A Delsarte–Yudin test of the axes through a regular simplex with 9 vertices as a ground state of 1/r on ℝP⁷

N = 9 undirected axes in ℝ⁸ act as classical particles. Two at an angle θ have the distance r = sin θ. The energy E sums 1/r over all 36 pairs, and E₀ is its minimum. The candidate is the axes through the vectors in ℝ⁹ with 1 entry 8 and 8 entries −1, normalized, in the hyperplane of zero sum.

Bounds are rounded outwards (lower ones down, upper ones up).

Each has squared length 72. Moving j of the positive entries, in C(1, j) C(8, j) ways, lowers the dot product by 81j, so the inner product of the unit vectors is 1 − (9/8)j. For axes these inner products are squared.

With t = cos²θ, a pair has f(t) = 1/(1 − t)^(1/2). The zonal polynomials of ℝP⁷ are P₁ = (8t − 1)/7, P₂ = (40t² − 20t + 1)/21, P₃ = (896t³ − 840t² + 180t − 5)/231, … Decimals are calculated from unrounded values, and then rounded.
t | partners n | f | P₁ | P₂ | P₃
1/64 | 8 | 1.0079052614 | −1/8 | 17/512 | −233/22528
So E/N = ½ Σ n f = 4.03162105. The candidate's structure factors S_k = 1 + Σ n P_k are S₁ = 0, S₂ = 81/64, S₃ = 2583/2816, so it's a 1-design. Any configuration's S_k are sums of squares, and for h = Σ c_k P_k,
2E/N = 9c₀ − h(1) + Σ n (f − h) + Σ_(k≥1) c_k S_k.
A bound needs h ≤ f and c₁, c₂, … ≥ 0.

Equality needs h to touch f at the candidate's value of t, tangentially. That takes degree 1, which the design's strength covers. At t = 1/64, f = 1.0079052614 and f′ = 0.51195187878, so the tangent is h = 1.0638999981 + 0.44795789394 P₁. The slack f − h = (t − 1/64)² f⁽²⁾(ξ)/2 is nonnegative, like every derivative of f.

Hence E₀/N ≥ (9c₀ − h(1))/2 ≈ (9 × 1.0638999981 − 1.511857892)/2. Both slack sums vanish exactly on the candidate, so it is a ground state, and 4.031621 ≤ E₀/N ≤ 4.031622. Newton's products have no negative coefficient on P₁, P₂, …, so the proof works for every f with nonnegative derivatives: the candidate is universally optimal in Cohn and Kumar's sense.